Quenched free energy of a disordered frustrated Ising chain

Ising spins ± sit on an infinite chain. A step adds a spin, with weight x if it equals the last one, times y if it differs from the one before that. Steps are independently of type A with x = 6, B with x = 4 or C with x = 2, with probabilities 1/2, 1/4 and 1/4, and y = 3 throughout. Bound γ = lim ⟨ln Z⟩/N = −βf per step.

Bounds are rounded outwards (lower ones down, upper ones up), as are the least and greatest ratios below. Gaps come from the printed numbers.

The state is the last two spins, equal or not. From the old state (row) to the new (column), the transfer matrices are A = [6 3; 18 1], B = [4 3; 12 1] and C = [2 3; 6 1].

By Jensen, averaging Z itself bounds γ from above: (1/2)A + (1/4)B + (1/4)C = [9 6; 27 2]/2 has the characteristic polynomial 2λ² − 11λ − 72 and top eigenvalue (11 + √697)/4 ≈ 9.3502, so γ ≤ 2.2354. Multiplying each type's matrix by some c > 0 only adds ⟨ln c⟩ to γ, but can improve this annealed bound (Morita). Annealing shifts the types' frequencies to 0.60543, 0.23243 and 0.16214, and c = (3, 4, 6) counters that. It gives [16 12; 48 4], with eigenvalue 10 + 6√17 ≈ 34.7386, and subtracting (1/2) ln 3 + (1/4) ln 4 + (1/4) ln 6 leaves γ ≤ 2.2041. Such weights on runs of 2 and 3 steps give 2.203606 and 2.203572. From below, ln Z is convex in the entries' logarithms, so each entry may be replaced by its geometric mean: [4.1195 3; 12.359 1] has eigenvalue 8.8454, and γ ≥ 2.1798.

End the product of matrices with the column e = (2, 3), which doesn't change γ. A step M after the k steps W multiplies Z by a weighted mean of the ratios of WMe's components to We's, whatever came earlier. So the mean logarithms of the least and greatest ratio bound γ.
k = 0: Ae = (21, 39): 21/2 to 13; Be = (17, 27): 17/2 to 9; Ce = (13, 15): 5 to 13/2. So (1/2) ln(21/2) + (1/4) ln(17/2) + (1/4) ln 5 ≤ γ ≤ (1/2) ln 13 + (1/4) ln 9 + (1/4) ln(13/2), or 2.113 ≤ γ ≤ 2.300.
k = 1: AAe = (243, 417): 139/13 to 81/7; ABe = (183, 333): 111/13 to 61/7; ACe = (123, 249): 41/7 to 83/13; BAe = (201, 291): 97/9 to 201/17; BBe = (149, 231): 77/9 to 149/17; BCe = (97, 171): 97/17 to 19/3; CAe = (159, 165): 11 to 159/13; CBe = (115, 129): 43/5 to 115/13; CCe = (71, 93): 71/13 to 31/5. So 2.161 ≤ γ ≤ 2.238.
k = 2: AAAe = (2709, 4791): 301/27 to 11.490; AABe = (2097, 3627): 233/27 to 8.698; AACe = (1485, 2463): 821/139 to 55/9; ABAe = (2079, 3909): 693/61 to 11.739; ABBe = (1587, 2913): 529/61 to 971/111; ABCe = (1095, 1917): 213/37 to 365/61; ACAe = (1449, 3027): 483/41 to 1009/83; ACBe = (1077, 2199): 359/41 to 733/83; ACCe = (705, 1371): 457/83 to 235/41; BAAe = (2223, 3333): 741/67 to 1111/97; BABe = (1731, 2529): 577/67 to 843/97; BACe = (1239, 1725): 575/97 to 413/67; BBAe = (1677, 2703): 11.255 to 901/77; BBBe = (1289, 2019): 8.651 to 673/77; BBCe = (901, 1335): 445/77 to 901/149; BCAe = (1131, 2073): 1131/97 to 691/57; BCBe = (847, 1509): 847/97 to 503/57; BCCe = (563, 945): 105/19 to 563/97; CAAe = (1737, 1875): 579/53 to 125/11; CABe = (1365, 1431): 455/53 to 477/55; CACe = (993, 987): 329/55 to 331/53; CBAe = (1275, 1497): 255/23 to 499/43; CBBe = (991, 1125): 991/115 to 375/43; CBCe = (707, 753): 251/43 to 707/115; CCAe = (813, 1119): 813/71 to 373/31; CCBe = (617, 819): 617/71 to 273/31; CCCe = (421, 519): 173/31 to 421/71. The unrounded ratios give 2.189 ≤ γ ≤ 2.221.

Gaps are relative to the plain annealed bound's excess over the last row's midpoint, 0.0318.
k | sequences | γ ≥ | γ ≤ | gap | time
2 | 27 | 2.189 | 2.221 | 101% | <0.01 s
3 | 81 | 2.196 | 2.210 | 44% | <0.01 s
4 | 243 | 2.2012 | 2.2063 | 16% | <0.01 s
5 | 729 | 2.2024 | 2.2045 | 6.6% | <0.01 s
6 | 2,187 | 2.20319 | 2.20401 | 2.6% | 0.01 s
7 | 6,561 | 2.20338 | 2.20372 | 1.1% | 0.04 s
8 | 19,683 | 2.20350 | 2.20364 | 0.44% | 0.1 s
10 | 177,147 | 2.203555 | 2.203578 | 0.072% | 0.9 s

The periodic chain ABCA = [5094 939; 8514 1801] grows at 2.2032 per step, below γ. Long pure stretches, with eigenvalues (7 + √241)/2, (5 + 3√17)/2 and (3 + √73)/2, give 2.1894, below γ.